Frustrating spins 2 on a triangular antiprism

All 6 sites have spin s = 2. H = Σ J Sᵢ·Sⱼ over 12 bonds:
J = 2 on 1–5, 2–5, 3–4, 3–6
J = 1 on 1–3, 2–3, 4–5, 5–6
J = x on 1–2, 1–4, 2–6, 4–6
As x rises from 0, bound the first point x* at which the ground state's total spin changes.

Bounds are rounded outwards (lower ones down, upper ones up), and the intercepts and slopes of the states' lines are rounded up. Percentages come from the printed bounds.

Write H = A + xB. For x ≤ 0, Lieb–Mattis applies to the sublattices {1,2,4,6} and {3,5}, of spins 4×2 = 8 and 2×2 = 4, so S = 4. Let E be the lowest energy with S = 4, and F that of the other 12 sectors. Certified diagonalization (<0.1 s) gives, at x = 0:
S | multiplets | energy ≥ | slope ⟨B⟩ ≤
0 | 65 | −33.225 | 2.414
1 | 180 | −38.367 | 5.037
2 | 260 | −43.676 | 8.148
3 | 295 | −49.069 | 11.763
4 | 285 | −54.516 | 15.880
5 | 240 | −46.932 | 15.901
6 | 180 | −37.845 | 15.922
7 | 120 | −27.257 | 15.942
The 5 sectors left out have energy ≥ −15.173.

Split B into solvable pieces, with S(…) summing spins:
  S(1,6)·S(2,4) ≥ −4×(4 + 1) = −20
So B ≥ −20. By Weyl, F ≥ −49.069 − 20x while E's state at x = 0 gives E ≤ −54.515 + 15.88x, so x* ≥ 5.446/35.88 ≥ 0.151.

E and F are concave, so they lie above their chords and below their states' lines ⟨A⟩ + x⟨B⟩. The spin holds while one of E's lines is under F's chords, and has changed once one of F's lines is under E's chords. A coarse scan first finds the spin changed at x = 1, so start there.
x = 1: E ≥ −38.674 with line −54.464 + 15.791x, and F ≥ −41.547 (S = 2) with line −42.456 + 0.911x.
  −54.464 + 15.791x minus F's chord is −5.395 at 0 and 2.874 at 1, so x* ≥ 1×5.395/8.269 ≥ 0.65.
  −42.456 + 0.911x minus E's chord is 12.06 at 0 and −2.871 at 1, so x* ≤ 1×12.06/14.931 ≤ 0.81.
x = 0.7: E ≥ −43.417 with line −54.494 + 15.827x, and F ≥ −42.968 (S = 3) with line −48.479 + 7.874x.
  [0, 0.7] is safe: at worst, at 0.7, −43.415 < −42.968.
  −54.494 + 15.827x minus F's chord is −0.4471 at 0.7 and 2.88 at 1, so x* ≥ 0.7 + 0.3×0.4471/3.3271 ≥ 0.740.
  −48.479 + 7.874x minus E's chord is 0.4498 at 0.7 and −1.931 at 1, so x* ≤ 0.7 + 0.3×0.4498/2.3808 ≤ 0.757.
x = 0.76: E ≥ −42.4671 with line −54.49 + 15.8198x, and F ≥ −42.4956 (S = 3) with line −48.4764 + 7.8696x.
  −54.49 + 15.8198x minus F's chord is −0.44814 at 0.7 and 0.028648 at 0.76, so x* ≥ 0.7 + 0.06×0.44814/0.476788 ≥ 0.7563.
  −48.4764 + 7.8696x minus E's chord is 0.44932 at 0.7 and −0.028404 at 0.76, so x* ≤ 0.7 + 0.06×0.44932/0.477724 ≤ 0.7565.

So 0.7563 ≤ x* ≤ 0.7565. The width is 0.026% of the lower end, and Weyl's bound reached 20% of that end. To first order in x, S = 3 would cross at (−49.069 + 54.516)/(15.88 − 11.763) ≈ 1.32. Classical spins start to cant near 0.750. Further diagonalization finds a ground state with S = 3 at x = 0.758; S = 2 at x = 1; S = 0 at x = 1.5; S = 1 at x = 2; S = 2 at x = 3; S = 3 at x = 5; S = 0 at x = 10.